The transverse-field Ising model on a ring of 13 with third-neighbour bonds, at Γ = 1

With Pauli matrices on 13 sites, H = C − Γ Σ Xᵢ and C = Σ J ZᵢZⱼ over 26 bonds:
J = −1 on the path 1–2–…–13, 1–4, 1–11, 1–13, 2–5, 2–12, 3–6, 3–13, 4–7, 5–8, 6–9, 7–10, 8–11, 9–12, 10–13
Bound the lowest energy E₀.

Bounds are rounded outwards (lower ones down, upper ones up), and the values g(b) are rounded down before they are summed. Errors come from the printed bounds.

C is least, −26, in 2 configurations, such as all up. So −26 − 13×1 = −39 ≤ E₀ ≤ −26. Give each site half of its bonds' energy, of size at most ½Σ|J|. Xᵢ anticommutes with that, so E₀ ≥ −13×√(1² + 2²) ≥ −29.069.

No off-diagonal element is positive, so E₀ ≥ min Hψ/ψ over configurations, for any ψ > 0 (Barta). Take ψ = r^(C/2) with r = 0.668. If flipping site i raises C by 2bᵢ, then Hψ/ψ = Σ g(bᵢ) with g(b) = −b/2 − 0.668ᵇ, which is at least −2.2 at b = 4, −1.447 at 2, −1 at 0, −1.242 at −2, −3.023 at −4. The worst configuration at each value of C:
C | configurations | down spins of the worst | Hψ/ψ
−26 | 2 | {} | 13g(4) ≥ −28.6
−18 | 26 | {1} | 8g(4) + 4g(2) + g(−4) ≥ −26.411
−14 | 52 | {1,2} | 5g(4) + 6g(2) + 2g(−2) ≥ −22.166
−10 | 364 | {1,3} | 6g(4) + 2g(2) + 3g(0) + 2g(−4) ≥ −25.14
−6 | 1118 | {1,3,6} | 3g(4) + 4g(2) + 3g(0) + 2g(−2) + g(−4) ≥ −20.895
−2 | 2496 | {1,3,5} | 4g(4) + 2g(2) + 2g(0) + 2g(−2) + 3g(−4) ≥ −25.247
2 | 2626 | {1,3,5,8} | 2g(4) + 2g(2) + 3g(0) + 4g(−2) + 2g(−4) ≥ −21.308
6 | 1066 | {1,3,5,7} | 2g(4) + 2g(2) + 2g(0) + 2g(−2) + 5g(−4) ≥ −26.893
10 | 338 | {1,3,5,7,10} | g(4) + g(2) + 2g(0) + 5g(−2) + 4g(−4) ≥ −23.949
14 | 78 | {1,3,5,7,9} | 2g(2) + 2g(0) + 2g(−2) + 7g(−4) ≥ −28.539
18 | 26 | {1,3,5,7,9,11} | 2g(0) + 4g(−2) + 7g(−4) ≥ −28.129
So Barta's bound is E₀ ≥ −28.6.

The eigenvector certifies −27.63362 ≤ E₀ ≤ −27.63361. It has mean X ≈ 0.25, and weight ≈ 0.81 on the 2 minima of C. Optimized Barta and Rayleigh bounds, with sizes counted after symmetry, and errors from that upper end relative to the 1.63361 that it gains below −26:
  log ψ ∝ C (1 parameter): −28.585 (58%) and −27.405 (14%)
  a weight per bond (2 parameters): −28.515 (54%) and −27.407 (14%)
  + ZᵢZⱼ at distance 2 (5 parameters): −27.773 (8.5%) and −27.576 (3.5%)
  + all ZᵢZⱼ (6 parameters): −27.735 (6.2%) and −27.588 (2.8%)
  + any function of each bᵢ (8 parameters, 0.1 s): −27.6435 (0.61%) and −27.6288 (0.29%)
Minimizing ⟨H⟩ subject only to ⟨O†O⟩ ≥ 0 needs no enumeration. It gives −27.831 (12%; 19 moments) with O spanned by 1 and single Paulis, −27.831 (12%; 44 moments) with bond ZZ too and −27.6407 (0.43%; 300 moments, 0.7 s) with all bond strings.

The two simple lower bounds at other fields, each retuned:
Γ | anticommutation ≥ | r | Barta ≥ | E₀ ≤
0.25 | −26.21 | 0.47 | −26.16 | −26.10
3 | −46.88 | 0.8454 | −45.93 | −41.89
10 | −132.58 | 0.9504 | −132.09 | −130.66